A quantum dot of 22 unit cubes in two layers

Layer 1:
A B C D E
F G H I ·
J K · · ·

Layer 2:
· L M N O
P Q R S T
U V · · ·

Layers are stacked along z, with x to the right and y up the page. Bound the lowest eigenvalue λ of the continuum −∇² in the union of A to V, with ψ = 0 on its surface. Is the seven-point finite-difference eigenvalue a bound here?

Bounds are rounded outwards (lower ones down, upper ones up). Gaps come from the printed bounds.

Enlarging the dot lowers λ, so the enclosing 5×3×2 box gives λ ≥ π²(1/25 + 1/9 + 1/4) ≥ 3.958. The ball of the same volume 22, with a radius just under 1.7383, lies lower too (Faber–Krahn), so λ ≥ π²/1.7383² ≥ 3.266. Along a wall-to-wall chord of length ℓ, the kinetic energy is at least π²/ℓ² per unit probability. Summed over the axis-parallel chords through a point, 1/ℓ² is 1/25 + 1/9 + 1/4 = 361/900 in B and Q; 1/16 + 1/9 + 1/4 = 61/144 in F, G and L; 1/25 + 1/4 + 1/4 = 27/50 in C, D, P, R and S; 1/16 + 1/4 + 1/4 = 9/16 in H, I, M, N and O; 1/9 + 1/4 + 1/4 = 11/18 in J, K and V; 1/4 + 1/4 + 1/4 = 3/4 in U; and no less in A, E and T. So λ ≥ 361π²/900 ≥ 3.958.

A plane section, which costs at least its own lowest level (certified separately), can replace two of the chords. Each cube then pays for its section and for the chord normal to it.

normal | sections and their lower bounds | a cheapest cube | λ ≥
x | BGKLQV 3.56; AFJPU 4.69; CHMR, DINS 4.93; EOT 9.58 | B: 3.56 + π²/25 | 3.95
y | ABCDELMNO, FGHIPQRST 3.05; JKUV 4.93 | A: 3.05 + π²/9 | 4.14
z | ABCDEFGHIJK 2.52; LMNOPQRSTUV 2.90 | B: 2.52 + π²/4 | 4.98

The inscribed 3×2×2 box BCDGHILMNQRS gives λ ≤ 11π²/18 ≤ 6.032. A better trial state mixes the normalized ground states of three boxes, each extended by zero: u₁ on BCDGHILMNQRS (3×2×2, level 6.032), u₂ on FGJKPQUV (2×2×2, level 7.403) and u₃ on ABFGJK (2×3×1, level 13.44). Where they overlap, (∫uᵢuⱼ, ∫∇uᵢ·∇uⱼ) is (0.0593, −0.207) for u₁u₂; (0.0907, 0.00696) for u₁u₃; (0.486, 2.94) for u₂u₃. These are rounded to the safe side, and ψ = 10u₁ + 3u₂ + u₃ has ∫ψ² ≥ 118.288 and ∫|∇ψ|² ≤ 688.6262, so λ ≤ 5.822.

Hersch's method gives each shared face its own number p, and adds p∫ψ² over that face to the energy on one side and −p∫ψ² on the other, which changes nothing in total. Each cube then separates into intervals with these Robin coefficients at their ends (∞ at walls), and λ is at least the lowest cube's level. The table gives each interval's two coefficients and its ground state, with rounded constants and coordinates measured within the cube, and adds up the exact levels, each rounded down.

cube | x ends: ground state | y | z | level ≥
A | (∞, −1.8): sinh(1.68x) | (−1.5, ∞): sinh(1.29(1−y)) | (∞, ∞): sin(πz) | −2.82 − 1.66 + 9.86 = 5.38
B | (1.8, −0.1): sin(0.973x + 0.50) | (−0.5, ∞): sin(1.17(1−y)) | (∞, 0.2): sin(1.69z) | 0.94 + 1.35 + 2.85 = 5.14
C | (0.1, 0.7): cos(0.825x − 0.12) | (−0.2, ∞): sin(1.43(1−y)) | (∞, 0): sin(πz/2) | 0.67 + 2.05 + 2.46 = 5.18
D | (−0.7, 2.4): sin(0.113(1−x) + 0.047) | (0.2, ∞): sin(1.69(1−y)) | (∞, −0.1): sin(1.50z) | 0.01 + 2.85 + 2.26 = 5.12
E | (−2.4, ∞): sinh(2.36(1−x)) | (∞, ∞): sin(πy) | (∞, −0.7): sin(0.921z) | −5.56 + 9.86 + 0.84 = 5.14
F | (∞, −0.8): sin(0.759x) | (0.4, 1.5): cos(1.21y − 0.32) | (∞, 0.4): sin(1.79z) | 0.57 + 1.46 + 3.20 = 5.23
G | (0.8, 0.4): cos(1.03x − 0.66) | (1.2, 0.5): cos(1.19y − 0.79) | (∞, 0.1): sin(1.63z) | 1.06 + 1.41 + 2.66 = 5.13
H | (−0.4, 0.6): sinh(0.194(1−x) + 0.33) | (∞, 0.2): sin(1.69y) | (∞, 0): sin(πz/2) | −0.04 + 2.85 + 2.46 = 5.27
I | (−0.6, ∞): sin(1.05(1−x)) | (∞, −0.2): sin(1.43y) | (∞, −0.2): sin(1.43z) | 1.10 + 2.05 + 2.05 = 5.20
J | (∞, −0.5): sin(1.17x) | (∞, −0.4): sin(1.26y) | (∞, −0.1): sin(1.50z) | 1.35 + 1.59 + 2.26 = 5.20
K | (0.5, ∞): sin(1.84(1−x)) | (∞, −1.2): sinh(0.790y) | (∞, 0): sin(πz/2) | 3.37 − 0.63 + 2.46 = 5.20
L | (∞, 0.1): sin(1.63x) | (−0.8, ∞): sin(0.759(1−y)) | (−0.2, ∞): sin(1.43(1−z)) | 2.66 + 0.57 + 2.05 = 5.28
M | (−0.1, 0.7): cos(0.663x + 0.15) | (−0.1, ∞): sin(1.50(1−y)) | (0, ∞): cos(πz/2) | 0.43 + 2.26 + 2.46 = 5.15
N | (−0.7, 1.6): sinh(0.412(1−x) + 0.26) | (0.1, ∞): sin(1.63(1−y)) | (0.1, ∞): sin(1.63(1−z)) | −0.17 + 2.66 + 2.66 = 5.15
O | (−1.6, ∞): sinh(1.43(1−x)) | (0.7, ∞): sin(1.92(1−y)) | (0.7, ∞): sin(1.92(1−z)) | −2.04 + 3.68 + 3.68 = 5.32
P | (∞, −1): x | (0.6, ∞): sin(1.88(1−y)) | (−0.4, ∞): sin(1.26(1−z)) | 3.53 + 1.59 = 5.12
Q | (1, 0.4): cos(1.09x − 0.74) | (1.2, 0.8): cos(1.30y − 0.75) | (−0.1, ∞): sin(1.50(1−z)) | 1.19 + 1.68 + 2.26 = 5.13
R | (−0.4, 0.7): sin(0.135(1−x) + 0.19) | (∞, 0.1): sin(1.63y) | (0, ∞): cos(πz/2) | 0.01 + 2.66 + 2.46 = 5.13
S | (−0.7, 2.4): sin(0.113(1−x) + 0.047) | (∞, −0.1): sin(1.50y) | (0.2, ∞): sin(1.69(1−z)) | 0.01 + 2.26 + 2.85 = 5.12
T | (−2.4, ∞): sinh(2.36(1−x)) | (∞, −0.7): sin(0.921y) | (∞, ∞): sin(πz) | −5.56 + 0.84 + 9.86 = 5.14
U | (∞, −0.5): sin(1.17x) | (∞, −0.6): sin(1.05y) | (0.1, ∞): sin(1.63(1−z)) | 1.35 + 1.10 + 2.66 = 5.11
V | (0.5, ∞): sin(1.84(1−x)) | (∞, −1.2): sinh(0.790y) | (0, ∞): cos(πz/2) | 3.37 − 0.63 + 2.46 = 5.20

Hence λ ≥ 5.11, set by U, which beats the planes' 4.98. Subdividing tightens this. Each row below uses the optimal p on its grid for the lower bound, and Rayleigh–Ritz with piecewise triquadratic functions for the upper one. Graded parts grow as 1:3:5 from both ends.

parts per side | numbers p | functions | lower | upper | gap/upper | time
1 | 38 | 83 | 5.18 | 5.57 | 7.0% | 20 ms
2 equal | 416 | 999 | 5.31 | 5.50 | 3.5% | 90 ms
4 equal | 3776 | 9551 | 5.397 | 5.482 | 1.6% | 1.4 s
4 graded | 3776 | 9551 | 5.413 | 5.477 | 1.2% | 1.5 s
6 graded | 13248 | 34103 | 5.441 | 5.474 | 0.60% | 14 s

On a box, the seven-point Laplacian always underestimates λ. On this region it gives, in floating point:

spacing | inner points | eigenvalue | verdict
1/2 | 83 | 5.472 | inside the enclosure
1/3 | 371 | 5.511 | too high
1/4 | 999 | 5.513 | too high
1/6 | 3803 | 5.505 | too high
1/8 | 9551 | 5.498 | too high

So it is not a lower bound here.